A two-electron GaN quantum dot in a magnetic field

Two electrons move in a continuous plane with ħω₀ = 2 meV of parabolic confinement and a perpendicular field of 0.9 T. GaN is modelled by one band with m* = 0.2, dielectric constant 9.5 and |g*| = 2, taking 1 hartree = 27211.4 meV and μ_B = 0.057884 meV/T as exact. Is the ground state a singlet or a triplet?

Bounds on ε, on energies and on the fields at which levels change order are rounded outwards (lower ones down, upper ones up). Percentages come from the printed bounds.

In meV, ½ħω_c = 0.057884 × 0.9/0.2 = 0.260478, ħω = √(2² + 0.260478²) = 2.01689, and the effective hartree is 27211.4 × 0.2/9.5² = 60.3023. So the relative motion is p² + r²/4 + λ/r with λ = √(60.3023/2.01689) = 5.46797. If λ/r raises its lowest level of angular momentum m by ε, the energy is 2.01689(2 + m + ε) − 0.260478m, less 2 × 0.057884 × 0.9 = 0.10419 for the triplets of odd m. Only m ≥ 0 can win.

In the free state, Bazley gives ε ≥ min(λ/⟨r⟩, 2), and first order ε ≤ λ⟨r⟩/(2m + 1). The tangent 1/r ≥ 3/2a − r²/2a³ leaves an oscillator.
m | ⟨r⟩ | Bazley | a | tangent | first order
0 | √(π/2) | 2.000 | 2.3 | 3.5661 + 1(√0.1012 − 1), so 2.884 | 6.854
1 | (3/2)√(π/2) | 2.000 | 2.6 | 3.1546 + 2(√0.3778 − 1), so 2.383 | 3.427
2 | (15/8)√(π/2) | 2.000 | 2.9 | 2.8283 + 3(√0.5516 − 1), so 2.056 | 2.570

Now let f be that state times n powers of r. Rayleigh–Ritz gives upper bounds, and the inner projection λ/r ≥ λ|g⟩⟨g|r|g⟩⁻¹⟨g|, on the functions g = (free Hamiltonian − energy)f, gives lower ones.
m | at λ = 0 | simple bounds | n = 8
0 | 4.034 | [9.850, 17.858] | [11.18809, 11.18810]
1 | 5.686 | [10.492, 12.598] | [11.26669, 11.26670]
2 | 7.547 | [11.693, 12.731] | [12.18456, 12.18457]
The tangent at a = 3.2 puts m = 3 above 12.885 even with the Zeeman term, and rises by about 1.4 for each further m. So the ground state is the m = 0 singlet, with the m = 1 triplet 0.07859 to 0.07861 meV higher. Of the listed m, the simple bounds would leave m = 0, 1 and 2 open.

The first five m have these energies at other fields, where a higher m may lie lower.
B (T) | ħω | λ | m = 0 | m = 1 | m = 2 | m = 3 | m = 4
0 | √(4 + 0²) = 2.000 | 5.491 | [11.115, 11.116] | [11.553, 11.554] | [12.616, 12.617] | [14.009, 14.010] | [15.582, 15.583]
0.225 | √(4 + 0.06512²) = 2.001 | 5.490 | [11.119, 11.120] | [11.467, 11.468] | [12.491, 12.492] | [13.794, 13.795] | [15.329, 15.330]
0.45 | √(4 + 0.13024²) = 2.0042 | 5.485 | [11.133, 11.134] | [11.390, 11.391] | [12.378, 12.379] | [13.592, 13.593] | [15.091, 15.092]
1.35 | √(4 + 0.3907²) = 2.038 | 5.440 | [11.278, 11.279] | [11.180, 11.181] | [12.034, 12.035] | [12.910, 12.911] | [14.282, 14.283]
1.8 | √(4 + 0.52096²) = 2.0667 | 5.402 | [11.402, 11.403] | [11.131, 11.132] | [11.925, 11.926] | [12.642, 12.643] | [13.961, 13.962]
2.7 | √(4 + 0.78143²) = 2.1472 | 5.299 | [11.746, 11.747] | [11.134, 11.135] | [11.825, 11.826] | [12.242, 12.243] | [13.476, 13.477]

These selected pairs of levels provably change order:
m | n | between (T) | width/upper end | time
0 and 1 | 2 | not resolved | – | –
0 and 1 | 3 | 1.02 and 1.13 | 9.7% | 0.28 s
0 and 1 | 4 | 1.09973 and 1.10039 | 0.060% | 0.19 s
0 and 1 | 6 | 1.10002 and 1.10003 | 0.00091% | 0.17 s
1 and 3 | 8 | 5.81755 and 5.81756 | 0.00017% | 0.23 s